Is there a gap in a qutrit chain with the moves 110 ↔ 221 and 202 ↔ 211?

Each site of an infinite chain has the states |0⟩, |1⟩, |2⟩, and H = Σhᵢ, where hᵢ acts on 3 consecutive sites as P₁ + P₂ + (1/2)P₃, with orthogonal projectors on
P₁: |110⟩ − |221⟩
P₂: 3|202⟩ − 2|211⟩
P₃: |222⟩
Bound Δ, the infimum of the positive spectrum over all finite defects and domain walls between zero-energy states.

All bounds are rounded outwards (lower ones down, upper ones up).

Up to period 3, the repeating patterns on which no term acts are 0, 1, 01, 12, 001, 002, 012 and 021.

Upper bounds. H maps a finite defect in such patterns only to other shapes and positions of it, and any positive level among these is at least Δ. A search of hundreds of defects for low levels gave these examples:
- …111 0122 000…, …111 221122 000… and …111 220222 000… form a closed class, which stays in place. On it 26H = [[13,−13,0], [−13,21,−12], [0,−12,31]]. Here the lowest level is at most 0.05648, a root of 26x³ − 65x² + 39x − 2.
- …000 22 2121…, …000 2110 2121…, …000 2020 2121…, …000 20211 1212… and …000 21111 1212… form a closed class, which stays in place. On it 26H = [[26,−13,0,0,0], [−13,21,−12,0,0], [0,−12,36,−12,0], [0,0,−12,26,−12], [0,0,0,−12,8]]. Here the lowest level is at most 0.02461.
- …111 01021 000… belongs to a closed class of 10 shapes, which stays in place. Here the lowest level is at most 0.008482.

On 4 sites, h₁+h₂ splits the strings on which it acts into connected classes:
0110 0221 (and 7 more with this spectrum): [[1,−1], [−1,1]]/2, eigenvalues 0, 1
0222 (and 2 more with this spectrum): 1/2
1101 2202 2211: [[13,0,−13], [0,18,−12], [−13,−12,21]]/26, characteristic polynomial x(13x² − 26x + 11), eigenvalues 0, (13 − √26)/13, (13 + √26)/13
2020 2110 2221: [[18,−12,0], [−12,21,−13], [0,−13,26]]/26, characteristic polynomial 52x³ − 130x² + 83x − 9, eigenvalues 0.136, 0.833, 1.53
2222: 1

On 5 sites, h₁+h₂+h₃ has these lowest classes:
02020 02110 02221 (and 2 more with this spectrum): [[18,−12,0], [−12,21,−13], [0,−13,26]]/26, characteristic polynomial 52x³ − 130x² + 83x − 9, eigenvalues 0.136, 0.833, 1.53
11010 22020 22110 22221: [[13,0,−13,0], [0,18,−12,0], [−13,−12,34,−13], [0,0,−13,39]]/26, characteristic polynomial 52x⁴ − 208x³ + 257x² − 106x + 9, eigenvalues 0.113, 0.612, 1.21, 2.07
20110 20221 21121: [[13,−13,0], [−13,31,−12], [0,−12,8]]/26, characteristic polynomial x(26x² − 52x + 17), eigenvalues 0, (26 − 3√26)/26, (26 + 3√26)/26
20201 21101 22202 22211: [[18,−12,0,0], [−12,21,0,−13], [0,0,31,−12], [0,−13,−12,34]]/26, characteristic polynomial 104x⁴ − 416x³ + 540x² − 251x + 27, eigenvalues 0.151, 0.753, 1.21, 1.89
20202 20211 21102 21111 22212: [[36,−12,−12,0,0], [−12,26,0,−12,0], [−12,0,21,0,−13], [0,−12,0,8,0], [0,0,−13,0,26]]/26, characteristic polynomial 8788x⁵ − 39546x⁴ + 60671x³ − 36335x² + 6710x − 144, eigenvalues 0.0246, 0.276, 0.929, 1.36, …
20222 21122: [[31,−12], [−12,8]]/26, characteristic polynomial 26x² − 39x + 4, eigenvalues (39 − √1105)/52, (39 + √1105)/52

Lower bounds. Let εₘ be the least nonzero level of m consecutive terms with open ends. Terms more than 2 apart commute, so their products are ≥ 0, and ‖h‖ ≤ 1. Squaring the block and adding its translates, as Knabe did, then gives Δ ≥ (mεₘ − 2²)/(m − 2), which no length below makes positive. A semidefinite program also looks for a γ for which H² − γH splits into positive m-term pieces and positive distant products, so Δ ≥ γ.
m | largest matrix | εₘ ≥ | in the class of | unknowns in the program | γ | seconds
3 | 5 | 0.0246 | 20202 | 21 | fails (≈ −0.74) | 0.06
4 | 7 | 0.0160 | 110102 | 112 | fails (≈ −0.44) | 0.1
5 | 12 | 0.0130 | 2020210 | 504 | fails (≈ −0.043) | 0.7
6 | 17 | 0.00848 | 11010210 | 2106 | fails (≈ −0.020) | 6

So Δ ≤ 0.008482, and none of these lower bounds is positive.